Ground-state bootstrap of a circuit of five Josephson junctions on three islands

Superconducting islands 1, 2 and 3 and the ground, 0, are joined by the junctions 1–2, 1–3, 2–0, 2–3 (flux phase π/2) and 3–0. A junction of the default area, 1, has capacitance C and Josephson energy 3, in units of e²/2C. H = 4nᵀc⁻¹n + V, where c is the capacitance matrix in units of C, nⱼ = −i ∂/∂φⱼ counts Cooper pairs, with no cut-off, and
  V = −3 cos φ₂ − 3 cos φ₃ − 3 cos(φ₁ − φ₃) − 3 cos(φ₁ − φ₂) + 3 sin(φ₂ − φ₃).
Bound the ground energy E₀ on both sides.

Bounds, including derived ones, are rounded outwards (lower ones down, upper ones up). Gaps and growth factors come from the printed numbers.

Here c = [2, −1, −1; −1, 3, −1; −1, −1, 3], so the charging energy is 4n₁² + 4n₁n₂ + 4n₁n₃ + 2.5n₂² + 3n₂n₃ + 2.5n₃². The ground state is invariant under (φ₁, φ₂, φ₃) → (−φ₁, −φ₃, −φ₂). For an angle θ, write i[H, θ] = 2κm with [θ, m] = i, and V′ = i[m, V]. The stationarity of m sin tθ is the recursion 2κt⟨m cos tθ m⟩ = ⟨V′ sin tθ⟩ − ½κt³⟨cos tθ⟩. For instance, at t = 1:
  θ = φ₁ − φ₃: κ = 2.5, m = 0.8n₁ + 0.2n₂ − 0.2n₃, V′ = 0.6 sin φ₂ − 0.6 sin φ₃ + 3 sin(φ₁ − φ₃) + 1.8 sin(φ₁ − φ₂) + 1.2 cos(φ₂ − φ₃)
    ⟨m cos θ m⟩ = 0.3 + 0.06⟨cos φ₁⟩ − 0.25⟨cos(φ₁ − φ₃)⟩ + 0.12⟨sin(φ₁ − φ₂)⟩ + 0.18⟨cos(φ₂ − φ₃)⟩ − 0.06⟨cos(φ₁ + φ₂ − φ₃)⟩ − 0.06⟨cos(φ₁ − 2φ₃)⟩ + 0.06⟨cos(φ₁ − φ₂ − φ₃)⟩ − 0.3⟨cos(2φ₁ − 2φ₃)⟩ − 0.18⟨cos(2φ₁ − φ₂ − φ₃)⟩ + 0.12⟨sin(φ₁ + φ₂ − 2φ₃)⟩
  θ = φ₂: κ = 2.5, m = 0.8n₁ + n₂ + 0.6n₃, V′ = 3 sin φ₂ + 1.8 sin φ₃ + 0.6 sin(φ₁ − φ₃) − 0.6 sin(φ₁ − φ₂) + 1.2 cos(φ₂ − φ₃)
    ⟨m cos θ m⟩ = 0.3 + 0.06⟨cos φ₁⟩ − 0.25⟨cos φ₂⟩ + 0.12⟨sin φ₃⟩ − 0.3⟨cos 2φ₂⟩ − 0.18⟨cos(φ₂ + φ₃)⟩ + 0.18⟨cos(φ₂ − φ₃)⟩ − 0.06⟨cos(φ₁ + φ₂ − φ₃)⟩ + 0.06⟨cos(φ₁ − φ₂ − φ₃)⟩ − 0.06⟨cos(φ₁ − 2φ₂)⟩ + 0.12⟨sin(2φ₂ − φ₃)⟩

For a real periodic F, H is the local energy ε = (H exp F)/exp F plus a positive form in the operators ∂ⱼ − ∂ⱼF. Take
  F = 0.5 cos φ₂ + 0.5 cos φ₃ + 0.5 cos(φ₁ − φ₃) + 0.5 cos(φ₁ − φ₂) − 0.6 sin(φ₂ − φ₃)
  ∂₁F = −0.5 sin(φ₁ − φ₃) − 0.5 sin(φ₁ − φ₂)
  ∂₂F = −0.5 sin φ₂ + 0.5 sin(φ₁ − φ₂) − 0.6 cos(φ₂ − φ₃)
  ∂₃F = −0.5 sin φ₃ + 0.5 sin(φ₁ − φ₃) + 0.6 cos(φ₂ − φ₃)
  ε = −1.61 − 0.25 cos φ₁ − 1.75 cos φ₂ + 0.3 sin φ₂ − 1.75 cos φ₃ − 0.3 sin φ₃ − 1.75 cos(φ₁ − φ₃) + 0.3 sin(φ₁ − φ₃) − 1.75 cos(φ₁ − φ₂) − 0.3 sin(φ₁ − φ₂) + 0.3125 cos 2φ₂ + 0.375 cos(φ₂ + φ₃) − 0.75 cos(φ₂ − φ₃) + 1.8 sin(φ₂ − φ₃) + 0.3125 cos 2φ₃ + 0.125 cos(φ₁ + φ₂ − φ₃) + 0.125 cos(φ₁ − 2φ₃) + 0.125 cos(φ₁ − φ₂ + φ₃) − 0.25 cos(φ₁ − φ₂ − φ₃) + 0.125 cos(φ₁ − 2φ₂) − 0.3 sin(2φ₂ − φ₃) − 0.3 sin(φ₂ − 2φ₃) + 0.3125 cos(2φ₁ − 2φ₃) + 0.375 cos(2φ₁ − φ₂ − φ₃) + 0.3125 cos(2φ₁ − 2φ₂) − 0.3 sin(φ₁ + φ₂ − 2φ₃) + 0.3 sin(φ₁ − 2φ₂ + φ₃) − 0.36 cos(2φ₂ − 2φ₃)
A sum of squares proves ε ≥ −7.9, so E₀ ≥ −7.9.

At level L, an operator O combines products of up to L of V's exponentials, and of up to L − 1 with one nⱼ. Every state has ⟨O†O⟩ ≥ 0, and the ground state is stationary and has ⟨O†[H, O]⟩ ≥ 0 too. The least and greatest ⟨H⟩ that they allow bound E₀, by exactly checked semidefinite duals. The gap is from the lower bound to the best trial energy, relative to the zero-point energy, E₀ − min V ≈ 6.42.

L | operators | lower, from ⟨O†O⟩ alone | lower | upper | gap | seconds
1 | 14 | −7.48 | −7.33 | none | 0.084 | 0.1
2 | 78 | −6.843 | −6.807 | −4.31 | 0.0022 | 16

Trial states give E₀ ≤ −4.83 (a product state) and E₀ ≤ −6.793 (all |nⱼ| ≤ 9). With constraints left out at level 2:

restriction | lower | distance from the best trial energy grows by
only multiples of one term's angle | −6.814 | ×1.5
⟨O†[H, O]⟩ ≥ 0 only at level 1, stationarity kept | −6.840 | ×3.4
no product of two exponentials | −6.876 | ×5.9

The constraints bound other means too. The last two columns are uncertified.

mean of | certified at level 2, with ⟨H⟩ ≤ the trial energy | an optimum of ⟨O†O⟩ ≥ 0 at level 1 | product state
cos(φ₁ − φ₂) | [0.667, 0.680] | 0.68 | 0.45
cos φ₂ | [0.667, 0.680] | 0.68 | 0.72
sin(φ₂ − φ₃) | [−0.5427, −0.5355] | −0.54 | −0.39
n₁² | [0.478, 0.510] | 0.39 | 0.25

O = −0.6 cos φ₂ − sin φ₂ + 0.6 cos φ₃ − sin φ₃ + 0.3 cos(φ₁ − φ₃) + 0.4 sin(φ₁ − φ₃) − 0.3 cos(φ₁ − φ₂) + 0.4 sin(φ₁ − φ₂) has zero mean, ⟨O[H, O]⟩ ≤ 7.774 and ⟨O²⟩ ≥ 1.728, so E₁ − E₀ ≤ 4.499 (diagonalization gives 3.693). With a flux phase of 0 on junction 2–3 instead, level 2 and a trial state put E₀ in [−8.152, −8.138], lower by at least 1.33. With a flux phase of π on junction 2–3 instead, level 2 and a trial state put E₀ in [−4.131, −4.105], higher by at least 2.66. Second-order perturbation theory gives −9.45, which is provably too low. The harmonic approximation min V + ½Σω, with min V ≈ −13.211 and ω ≈ 4.40, 4.73, 4.73, gives −6.281, which is provably too high.